Bounds on the charge gap of a C₁₀H₁₀ non-Kekulé diradical with one square in the Hubbard model

The molecule is C₁₀H₁₀, with the SMILES [CH2]C=CC=C1C(=C)C=C1[CH2]. Its 10 carbons, numbered in that order, have one π orbital each, and the 10 bonds are 1–2–…–7, 8–9–10, 5–9 and 6–8. The Hamiltonian is H = −t Σ hᵢⱼ + U Σ nᵢ↑nᵢ↓, where hᵢⱼ = Σσ (c†ᵢσ cⱼσ + h.c.) hops along a bond. Here t = 1 and U = 2, so energies are in units of t.

E(N) is the lowest energy of this finite lattice model with N π electrons and any spin. We bound Δ = E(11) + E(9) − 2E(10), the model's ionization energy less its electron affinity.

Bounds are rounded outwards (lower ones down, upper ones up). Differences and percentages come from the printed numbers.

The Hückel levels are ±2.367, ±1.631, ±1, ±0.859 and 0 (twice), so 10 free electrons leave an open shell, with two in the two orbitals at 0. The graph is bipartite, so particle–hole symmetry gives E(11) = E(9) + 2.

energy | N = 9 | N = 10 | N = 11 | second difference
free electrons | −11.714 | −11.714 | −11.714 | 0.000
least interaction energy | 0 | 0 | 2 | 2
best determinant found (upper bounds) | −7.916 | −7.299 | −5.916 | 0.766
Lanczos vector (upper bounds) | −8.517 | −7.840 | −6.517 | 0.646

The Lanczos vectors have spins 1/2, 1 and 1/2. To prove Δ > 0, lower bounds on E(9) and E(11) must add up to more than 2×(−7.840) = −15.680. For each N we minimize ⟨H⟩ over moments for which ⟨A†B⟩ is a positive semidefinite matrix and ⟨A†(Σnᵢ − N)⟩ = 0, averaging over the symmetry (6↔9, 7↔10), and verify the dual solution in interval arithmetic. For N = 9 and 11 every multiplet has a member with total Sᶻ = ½, so that is fixed too. Rung 0 draws A and B from 1, cᵢσ, nᵢ, nᵢ↑nᵢ↓, cᵢ↑cᵢ↓ and the spins Sᵢ, and each later rung adds a family, all together with adjoints, spin-rotated images and i ↔ j.

rung | added | most moments | seconds | E(9) ≥ | E(10) ≥ | E(11) ≥ | Δ ≥ | Δ ≤
0 | – | 421 | 0.9 | −11.714 | −11.714 | −9.714 | −5.748 | 8.394
1 | nᵢ↓cᵢ↑ on the 10 atoms | 603 | 1.4 | −9.115 | −8.475 | −7.115 | −0.550 | 1.916
2 | Sᶻᵢcⱼ↑ + S⁻ᵢcⱼ↓ on the 10 bonds | 1206 | 5.2 | −8.808 | −8.094 | −6.808 | 0.064 | 1.154
3 | Sᶻᵢcₖ↑ + S⁻ᵢcₖ↓ on the 11 pairs i, k two bonds apart | 2302 | 26 | −8.711 | −8.008 | −6.711 | 0.258 | 0.982
4 | c†ⱼ↓cᵢ↑cᵢ↓ on the 10 bonds | 3490 | 62 | −8.694 | −8.000 | −6.694 | 0.292 | 0.966
5 | c†ᵢσ cⱼσ′ and cᵢσ cⱼσ′ on the 10 bonds | 4138 | 86 | −8.668 | −7.986 | −6.668 | 0.344 | 0.938

Rung 2 is the first to prove Δ > 0. By the last, 10 electrons are favoured over both 9 and 11 for every chemical potential between −7.840 + 8.668 = 0.828 and −6.668 + 7.840 = 1.172. The last brackets on the three energies are 0.151, 0.146 and 0.151 wide, which makes that on Δ 0.594 wide, or 92% of the trial states' |Δ|.

Rung 3 gives these bounds when it is told less about the sector.

rung 3 with | E(9) ≥ | E(10) ≥ | E(11) ≥ | Δ ≥ | Δ ≤
no condition on Sᶻ | −8.738 | −8.008 | −6.738 | 0.204 | 0.982
only ⟨Σnᵢ⟩ = N | −8.738 | −8.008 | −6.738 | 0.204 | 0.982

These are some of the last rung's uncertified moments, with the symmetry-averaged trial states' in brackets.

moment | N = 9 | N = 10 | N = 11
⟨n₁⟩ | 0.891 (0.845) | 1.000 (1.000) | 1.109 (1.155)
⟨n₂⟩ | 0.936 (0.929) | 1.000 (1.000) | 1.064 (1.071)
⟨n₃⟩ | 0.858 (0.790) | 1.000 (1.000) | 1.142 (1.210)
⟨n₄⟩ | 0.913 (0.914) | 1.000 (1.000) | 1.087 (1.086)
⟨n₅⟩ | 0.851 (0.774) | 1.000 (1.000) | 1.149 (1.226)
⟨n₆⟩ | 0.930 (0.966) | 1.000 (1.000) | 1.070 (1.034)
⟨n₇⟩ | 0.897 (0.937) | 1.000 (1.000) | 1.103 (1.063)
Σ⟨nᵢ↑nᵢ↓⟩ | 1.143 (1.246) | 1.484 (1.547) | 2.143 (2.245)

For other values of U rung 3 gives:

U | E(9) | E(10) | E(11) | Δ ≥ | trial Δ | Δ ≤
1 | [−10.005, −9.932] | [−9.674, −9.580] | [−9.005, −8.932] | 0.150 | 0.296 | 0.484
4 | [−6.991, −6.582] | [−5.662, −5.425] | [−2.991, −2.582] | 0.868 | 1.686 | 2.160
8 | [−5.317, −4.737] | [−3.332, −3.145] | [2.683, 3.263] | 3.656 | 4.816 | 5.190
16 | [−4.140, −3.537] | [−1.743, −1.652] | [11.860, 12.463] | 11.024 | 12.230 | 12.412